Proving the ground-state spin of a complete bipartite graph of 4 and 4 sites as a site energy varies

The eight sites have one orbital each, and the 16 bonds are 4–5, 1–5, 1–6, 1–7, 1–8, 2–5, 2–6, 2–7, 2–8, 3–5, 3–6, 3–7, 3–8, 4–6, 4–7 and 4–8. The Hamiltonian is H = −t Σ hᵢⱼ + Σ εᵢnᵢ + U Σ nᵢ↑nᵢ↓, where hᵢⱼ = Σσ (c†ᵢσ cⱼσ + h.c.) hops along a bond. Here t = 1 and U = 12, so energies are in units of t. The site energy εᵢ is 3 on site 1, and 0 elsewhere.

Let H(λ) be this Hamiltonian with the energy of sites 2, 3 and 4 raised by λ. E(S) is the finite model's lowest energy with seven electrons and total spin S. Which spin is lowest at each point of 1.5 ≤ λ ≤ 5?

Lower bounds are rounded down, intervals where the spin is proved are rounded inwards, and those that contain a crossing outwards. Percentages come from the printed intervals.

Values on a grid prove nothing in between, but each E is a minimum of functions linear in λ, and so is concave. It therefore lies above the chord through any two lower bounds, between their points, and below the straight line ⟨H(λ)⟩ of any one trial state, whose slope is that state's occupation of the shifted sites. The lower bounds below come from verified Cholesky factorizations (the numbers of multiplets are 2352 for S = 1/2 and 1344 for S = 3/2; 22 s in all), and the lines from the lowest state at each point, rounded upwards.

λ | E(1/2) ≥ | line above E(1/2) | E(3/2) ≥ | line above E(3/2) | other spins ≥
1.5 | 1.2503 | −3.0485 + 2.866λ | 1.4226 | −2.8137 + 2.8243λ | 1.6793
2.5 | 4.0775 | −2.8761 + 2.7815λ | 4.1444 | −2.0366 + 2.4725λ | 4.3142
2.7 | 4.6316 | −2.8176 + 2.759λ | 4.6340 | −1.9089 + 2.4234λ | 4.8220
3 | 5.4537 | −2.0397 + 2.4979λ | 5.3496 | −1.6891 + 2.3463λ | 5.5719
3.45 | 6.3780 | −0.6676 + 2.0423λ | 6.3781 | −1.2965 + 2.2246λ | 6.6046
3.5 | 6.4801 | −0.6587 + 2.0397λ | 6.4890 | −1.2509 + 2.2115λ | 6.7175
3.8 | 7.0897 | −0.6042 + 2.0248λ | 7.1416 | −1.0004 + 2.1427λ | 7.3868
5 | 9.4856 | −0.3611 + 1.9694λ | 9.6232 | −0.4596 + 2.0166λ | 9.9523

The lines above E(1/2) from λ = 3.8 and 5 meet at λ ≈ 4.3881, at a height of 8.2808. The nearest rival chord, under E(3/2), is at 8.3578 there and clears both ends too, so S = 1/2 on that whole interval. Between λ = 2.7 and 3, the chord under E(3/2) minus the line −2.8176 + 2.759λ above E(1/2) goes from 0.0023 to −0.1098, which gives S = 1/2 from 2.7 up to 2.7061. Between λ = 3 and 3.45, the chord under E(1/2) minus the line −1.6891 + 2.3463λ above E(3/2) goes from 0.1039 to −0.027635, which gives S = 3/2 from 3 up to 3.355. The points were chosen one at a time, each near the middle of a long stretch that was still open. Using every interval's chords and the lines from its two ends, they decide this much:

point added | proved | share of the range left open
1.5 and 5 | S = 1/2 on (1.5, 1.82) and (4.64, 5) | 81%
3 | S = 1/2 on (1.5, 2.19) and (4.18, 5); S = 3/2 on (2.78, 3.31) | 42%
3.8 | S = 1/2 on (1.5, 2.19) and (3.57, 5); S = 3/2 on (2.78, 3.34) | 23%
2.5 | S = 1/2 on (1.5, 2.67) and (3.57, 5); S = 3/2 on (2.74, 3.34) | 8.6%
3.5 | S = 1/2 on (1.5, 2.679) and (3.464, 5); S = 3/2 on (2.74, 3.441) | 2.4%
2.7 | S = 1/2 on (1.5, 2.706) and (3.464, 5); S = 3/2 on (2.709, 3.441) | 0.74%
3.45 | S = 1/2 on (1.5, 2.7061) and (3.451, 5); S = 3/2 on (2.7085, 3.4478) | 0.16%

The doublet and the quartet cross somewhere in 2.7061 ≤ λ ≤ 2.7085. At λ = 2.7 their lines' slopes are 2.759 and 2.4234, so raising λ favours the quartet. The quartet and the doublet cross somewhere in 3.4478 ≤ λ ≤ 3.4510. At λ = 3.45 their lines' slopes are 2.2246 and 2.0423, so raising λ favours the doublet.